Two-sided bounds on the three lowest D levels of charges −1, −1/2, +4 with masses 1, 3, ∞

Particles 1, 2 and 3 have charges −1, −1/2, +4 and masses 1, 3, ∞, and move in continuous space. With ħ = 1,
H = p₁²/2 + p₂²/6 − 4/r₁ − 2/r₂ + 0.5/r₁₂,
where r₁ and r₂ are measured from particle 3.
The D sector has L = 2 and even parity. Its continuum starts at E∞ = −8, the 1s energy of the pair (1, 3). Enclose its lowest levels E₁ ≤ E₂ ≤ E₃, relative to the binding energies Bₖ = E∞ − Eₖ.

Bounds and the final ranges are rounded outwards (lower ends down, upper ends up). Gaps, shortfalls and percentages in the text come from the printed numbers, unless stated otherwise.

Dropping the repulsion. Removing the positive term 0.5/r₁₂ lowers every level and leaves the hydrogenic energies −8/n₁² − 6/n₂², of which those with both particles above 1s lie in the continuum. So E₁ ≥ −8.6667 (1s3d), E₂ ≥ −8.3750 (1s4d), E₃ ≥ −8.2400 (1s5d) and E₄ ≥ −8.1667 (1s6d). Particle 1's orbital is named first. The radial functions begin 1s ∝ exp(−4r₁), 3d ∝ r₂² exp(−2r₂), 4d ∝ r₂²(1 − 0.5r₂) exp(−1.5r₂), 5d ∝ r₂²(1 − 0.8r₂ + 0.137r₂²) exp(−1.2r₂) and 6d ∝ r₂²(1 − r₂ + (2/7)r₂² − (1/42)r₂³) exp(−r₂).

Bazley's projection. Part of the repulsion can be put back: summed over the lowest j of these states, Cauchy–Schwarz gives 1/r₁₂ ≥ Σ |m⟩(D⁻¹)ₘₙ⟨n| with Dₘₙ = ⟨m|r₁₂|n⟩. For 1s3d, 1s4d, 1s5d and 1s6d,
D ≈ [1.79, −0.554, −0.215, −0.126; −0.554, 3.52, −1.02, −0.400; −0.215, −1.02, 5.77, −1.58; −0.126, −0.400, −1.58, 8.51],
0.5D⁻¹ ≈ [0.300, 0.0556, 0.0242, 0.0115; 0.0556, 0.163, 0.0349, 0.0149; 0.0242, 0.0349, 0.0993, 0.0204; 0.0115, 0.0149, 0.0204, 0.0634],
whose diagonal keeps 90%, 87%, 83% and 76% of their mean repulsions 0.332, 0.187, 0.120 and 0.0831. Adding such a matrix, unrounded, to the j energies and diagonalizing gives the bounds below, for some of the j tried. States left out keep their energies, and are named in brackets where they set a bound.
j | up to | E₁ ≥ | E₂ ≥ | E₃ ≥ | E₄ ≥
1 | 1s3d | −8.3876 | −8.3750 (1s4d) | −8.2400 (1s5d) | −8.1667 (1s6d)
2 | 1s4d | −8.3866 | −8.2400 (1s5d) | −8.2127 | −8.1667 (1s6d)
3 | 1s5d | −8.3858 | −8.2169 | −8.1667 (1s6d) | −8.1294
4 | 1s6d | −8.3854 | −8.2167 | −8.1383 | −8.1225 (1s7d)
5 | 1s7d | −8.3852 | −8.2165 | −8.1383 | −8.0957
15 | 1s17d | −8.3847 | −8.2160 | −8.1380 | −8.0956

Temple and Lehmann. Take the bound on E₄ as ρ = −8.0956. No level lies between E₃ and ρ, so (H − E₃)(H + 8.0956) ≥ 0. Any ψ with ⟨H⟩ < −8.0956 and variance σ² then gives E₃ ≥ ⟨H⟩ − σ²/(−8.0956 − ⟨H⟩). Temple's bound uses the third Rayleigh–Ritz function, and Lehmann's the function that maximizes the right-hand side, among
ψ = [w₂²P(Ω) + w₁w₂P(Ω − 2) + w₁²P(Ω − 4)] exp(−4r₁ − 0.9r₂) + [w₁²P(Ω − 1) + w₁w₂P(Ω − 2)] exp(−0.7r₁ − 6r₂) + [w₂²P(Ω − 2) + w₁w₂P(Ω − 3)] exp(−3.1r₁ − 3.1r₂),
where wⱼ = xⱼ + iyⱼ, and each P(n) is any polynomial of degree n in r₁, r₂, r₁₂ (absent for n < 0). For φ = w₂² exp(−4r₁ − 0.9r₂), with θᵢ the angle at particle i,
Hφ/φ ≈ −8.135 − 1.1/r₂ + 0.5/r₁₂,
[H, r₁₂]φ/φ ≈ −2/r₁₂ + 4 cos θ₁ + 0.3 cos θ₂ + (2/3)w₁/(w₂r₁₂),
so a factor 1 + 0.375r₁₂ cancels φ's pole at r₁₂ = 0. The table gives the Ritz upper bound, that function's variance, the two lower bounds, and the gap from Lehmann to Ritz.
Ω | terms | Ritz | σ² | Temple | Lehmann | gap/B₃ | seconds
1 | 5 | −6.57 | 0.0214 | – | – | – | 0.02
2 | 17 | −8.135 | 0.00105 | −8.162 | −8.157 | 0.16 | 0.05
3 | 43 | −8.1351 | 1.59e-4 | −8.1392 | −8.1381 | 0.022 | 0.2
4 | 90 | −8.13519 | 4.06e-5 | −8.1363 | −8.13582 | 0.0047 | 0.5
5 | 165 | −8.13519 | 1.01e-5 | −8.13545 | −8.13535 | 0.0012 | 1
6 | 275 | −8.135194 | 2.68e-6 | −8.135262 | −8.135230 | 2.7e-4 | 4
Up to Ω = 1 the Ritz value exceeds −8.0956, so no lower bound is given. Interval arithmetic certifies −8.135230 ≤ E₃ ≤ −8.135194, and the upper bound gives the scale B₃ ≈ 0.1352.

A certificate of 10 terms:
ψ = (1 − 0.54r₂ − 0.0026r₁₂ + 0.044r₂² + 0.00049r₂r₁₂ + 0.0041r₂³) w₂² exp(−4r₁ − 0.9r₂) + (0.14 − 0.18r₂ − 0.16r₁ + 0.21r₁₂) w₂² exp(−3.1r₁ − 3.1r₂)
has ⟨H⟩ ≈ −8.13486 and σ² ≈ 1.507e-4. Subtracting 1.507e-4/0.03926 gives E₃ ≥ −8.1387, which is 0.026 B₃ short of the upper bound. Refitting without each term in turn, with unrounded coefficients, multiplies the shortfall by 3.8, 2.3, 1.2, 1.2, 1.1, 1.3, 1.2, 2.0, 1.4, 3.5. With so few terms the bound is still weaker than Bazley's −8.1380.

Uncertified moments of three trial functions for E₃, where a cusp is the mean logarithmic slope of ψ at contact:
function | Ritz, Ω = 2 | Lehmann, Ω = 2 | Ritz, Ω = 6
⟨r₁⟩ | 0.3751 | 0.3750 | 0.3750
⟨r₂⟩ | 7.667 | 7.913 | 7.654
⟨r₁₂⟩ | 7.678 | 7.923 | 7.665
⟨1/r₁₂⟩ | 0.1798 | 0.1599 | 0.1800
cusp in r₁ (Kato's value: −4) | −3.999 | −4.000 | −4.000

Level 2. The lower bound on E₃, rounded down, now serves as ρ = −8.1353, with
ψ = [w₂²P(Ω) + w₁w₂P(Ω − 2) + w₁²P(Ω − 4)] exp(−4r₁ − 0.87r₂) + [w₁²P(Ω − 1) + w₁w₂P(Ω − 2)] exp(−0.67r₁ − 6r₂) + [w₂²P(Ω − 2) + w₁w₂P(Ω − 3)] exp(−4r₁ − 4r₂). Its first term has Hφ/φ ≈ −8.12615 − 1.13/r₂ + 0.5/r₁₂.
Ω | terms | Ritz | σ² | Temple | Lehmann | gap/B₂ | seconds
1 | 5 | −8.1949 | 0.00186 | −8.227 | −8.221 | 0.12 | 0.01
2 | 17 | −8.2084 | 0.00265 | −8.245 | −8.2129 | 0.021 | 0.04
3 | 43 | −8.21109 | 9.03e-4 | −8.224 | −8.21184 | 0.0035 | 0.1
4 | 90 | −8.21128 | 1.19e-4 | −8.2129 | −8.21148 | 9.5e-4 | 0.3
5 | 165 | −8.211292 | 1.08e-5 | −8.21144 | −8.211360 | 3.2e-4 | 0.9
6 | 275 | −8.211292 | 1.45e-6 | −8.211312 | −8.211304 | 5.7e-5 | 3
So −8.211304 ≤ E₂ ≤ −8.211292, and the upper bound gives the scale B₂ ≈ 0.2113.

A certificate of 9 terms:
ψ = (1 − 1.2r₂ + 0.22r₂² + 0.017r₁r₂ − 0.017r₁r₁₂ + 0.0098r₂³ − 0.0045r₁r₂² + 0.0045r₁r₂r₁₂) w₂² exp(−4r₁ − 0.87r₂) + (−3.7r₂) w₂² exp(−4r₁ − 4r₂)
has ⟨H⟩ ≈ −8.163244 and σ² ≈ 0.0013622. Subtracting 0.0013622/0.027944 gives E₂ ≥ −8.21200, which is 0.0034 B₂ short of the upper bound. Refitted without each term in turn, the shortfall grows by factors of 1.4, 2.1, 2.1, 1.3, 1.3, 1.6, 1.4, 1.4, 1.5.

Where the slack in E₂ is. By quadrature, each range of the larger distance holds these shares of the Ritz function's probability and variance:
max(r₁, r₂) | probability at Ω = 4 | σ² at Ω = 2 | σ² at Ω = 4
below 0.1 | < 0.1% | < 0.1% | < 0.1%
0.1 to 0.8 | 0.6% | 51.2% | 43.9%
0.8 to 5 | 55.5% | 41.9% | 51.7%
5 to 10 | 43.7% | 4.8% | 2.4%
above 10 | 0.2% | 2.1% | 2.0%

Level 1. The lower bound on E₂, rounded down, now serves as ρ = −8.212, with
ψ = [w₂²P(Ω) + w₁w₂P(Ω − 2) + w₁²P(Ω − 4)] exp(−4r₁ − 2.5r₂) + [w₁²P(Ω − 1) + w₁w₂P(Ω − 2)] exp(−2r₁ − 6r₂) + [w₂²P(Ω − 2) + w₁w₂P(Ω − 3)] exp(−4r₁ − 4r₂). Its first term has Hφ/φ ≈ −9.0417 + 0.5/r₂ + 0.5/r₁₂.
Ω | terms | Ritz | σ² | Temple | Lehmann | gap/B₁ | seconds
0 | 1 | −8.2121722 | 0.1556 | −912 | −912 | 2400 | 0.01
1 | 5 | −8.3449772 | 0.0332 | −8.60 | −8.49 | 0.39 | 0.02
2 | 17 | −8.3726751 | 0.00627 | −8.412 | −8.3820 | 0.025 | 0.06
3 | 43 | −8.3755122 | 7.31e-4 | −8.3800 | −8.37647 | 0.0025 | 0.2
4 | 90 | −8.3757064 | 5.99e-5 | −8.37608 | −8.375801 | 2.5e-4 | 0.5
5 | 165 | −8.3757159 | 4.602e-6 | −8.375745 | −8.375727 | 3.0e-5 | 1
6 | 275 | −8.37571629 | 4.77e-7 | −8.3757193 | −8.3757176 | 3.5e-6 | 4
At Ω = 2, by the unrounded values, Lehmann gives up about 0.0031 in ⟨H⟩ to cut σ² from 0.00627 to 0.00195. So −8.3757176 ≤ E₁ ≤ −8.37571629, and the upper bound gives the scale B₁ ≈ 0.3757.

A certificate of 8 terms:
ψ = (r₂ − 0.14r₁r₂ + 0.13r₁r₁₂ + 0.17r₂³ + 0.044r₁r₂r₁₂ − 0.04r₁r₁₂²) w₂² exp(−4r₁ − 2.5r₂) + (0.53 + 0.15r₁₂) w₂² exp(−4r₁ − 4r₂)
has ⟨H⟩ ≈ −8.37111 and σ² ≈ 0.00163. Subtracting 0.00163/0.15911 gives E₁ ≥ −8.3814, which is 0.015 B₁ short of the upper bound. Refitted without each term in turn, the shortfall grows by factors of 17, 2.2, 2.0, 10, 1.4, 1.3, 6.2, 1.9.

What mattered for E₁. With the space at Ω = 4 restricted in one way at a time, the unrounded bounds lie this far from the unrounded Ritz value at Ω = 6, in units of B₁:
restriction | terms | Ritz above | Lehmann below
full space | 90 | 2.6e-5 | 2.3e-4
without exp(−2r₁ − 6r₂) | 60 | 2.6e-5 | 3.1e-4
without exp(−4r₁ − 4r₂) | 76 | 4.6e-4 | 6.4e-4
no r₁₂ in P | 47 | 6.1e-4 | 0.032
even powers of r₁₂ in P | 60 | 1.2e-4 | 0.016
P linear in r₁₂ | 73 | 4.2e-5 | 0.0033
P quadratic in r₁₂ | 85 | 2.7e-5 | 4.5e-4
only the factor w₂² | 45 | 4.7e-5 | 0.0015
exact cusps for each factor and exponential | 60 | 2.4e-4 | 0.0015

Bazley's slack. At j = 15, with an eigenvector of about 0.951 1s3d − 0.302 1s4d − 0.056 1s5d − 0.027 1s6d + …, the bound E₁ ≥ −8.3847 falls short of the best upper bound by 0.024 B₁. By the unrounded bounds, adding the single state 2p2p recovers 4.5% of the shortfall, 2s3d 1.1%, 2p3p 4.5%, 3p2p 0.40%, 3d2s 0.0028% and 3s3d 0.099%. These gains needn't add, and these states together recover 9.8%.

What follows. Far out, particle 2 feels −1.5/r and has reduced mass 3, so B = 3.375/ν² defines an effective quantum number ν. The last 3 columns show how far each lower bound falls short of the best upper one, divided by that level's scale.
k | Bₖ | ν | no repulsion | Bazley | Lehmann
1 | 0.37571629 to 0.37571760 | 2.9971 to 2.9972 | 0.77 | 0.024 | 3.5e-6
2 | 0.211292 to 0.211304 | 3.9965 to 3.9967 | 0.77 | 0.022 | 5.7e-5
3 | 0.135194 to 0.135230 | 4.9957 to 4.9965 | 0.78 | 0.021 | 2.7e-4